Proving the ground-state spin of a seven-site cluster with 10 bonds as the repulsion varies

The seven sites have one orbital each, and the 10 bonds are 1–2–…–7, 1–6, 1–7, 2–5 and 3–6. The Hamiltonian is H = −t Σ hᵢⱼ + U Σ nᵢ↑nᵢ↓, where hᵢⱼ = Σσ (c†ᵢσ cⱼσ + h.c.) hops along a bond. Here t = 1, so energies are in units of t.

E(S) is the finite model's lowest energy with six electrons and total spin S. Which spin is lowest at each point of 12 ≤ U ≤ 24?

Lower bounds are rounded down, intervals where the spin is proved are rounded inwards, and those that contain a crossing outwards. Percentages come from the printed intervals.

The one-electron levels are −2.975, −1.313, −0.262, 0, 0.577, 1.234 and 2.739, so six free electrons close a shell below a gap of 0.262. Values on a grid prove nothing in between, but each E is a minimum of functions linear in U, and so is concave. It therefore lies above the chord through any two lower bounds, between their points, and below the straight line ⟨H(U)⟩ of any one trial state, whose slope is that state's number of doubly occupied sites. The lower bounds below come from verified Cholesky factorizations (the numbers of multiplets are 490 for S = 0 and 588 for S = 1; 0.7 s in all), and the lines from the lowest state at each point, rounded upwards.

U | E(0) ≥ | line above E(0) | E(1) ≥ | line above E(1) | other spins ≥
12 | −4.0559 | −5.3995 + 0.112U | −3.9773 | −5.1365 + 0.0967U | −3.6418
16 | −3.7057 | −4.7971 + 0.0683U | −3.6830 | −4.5754 + 0.0558U | −3.4596
18 | −3.5831 | −4.5746 + 0.0551U | −3.5836 | −4.3789 + 0.0442U | −3.3986
20 | −3.4831 | −4.389 + 0.0453U | −3.5041 | −4.2194 + 0.0358U | −3.3499
24 | −3.3307 | −4.0989 + 0.0321U | −3.3852 | −3.978 + 0.0248U | −3.2770

The lines above E(1) from U = 20 and 24 meet at U ≈ 21.945, at a height of −3.4338. The nearest rival chord, under E(0), is at −3.4090 there and clears both ends too, so S = 1 on that whole interval. Between U = 20 and 18, the chord under E(0) minus the line −4.2194 + 0.0358U above E(1) goes from 0.0203 to −0.0081, which gives S = 1 from 20 down to 18.571. The points were chosen one at a time, each near the middle of a long stretch that was still open. Using every interval's chords and the lines from its two ends, they decide this much:

point added | proved | share of the range left open
12 and 24 | S = 0 on (12, 13.24); S = 1 on (22.54, 24) | 78%
16 | S = 0 on (12, 16.68); S = 1 on (21.64, 24) | 41%
20 | S = 0 on (12, 16.9); S = 1 on (18.98, 24) | 17%
18 | S = 0 on (12, 17.85); S = 1 on (17.99, 24) | 1.2%

The singlet and the triplet cross somewhere in 17.85 ≤ U ≤ 17.99. At U = 18 their lines' slopes are 0.0551 and 0.0442, so raising U favours the triplet.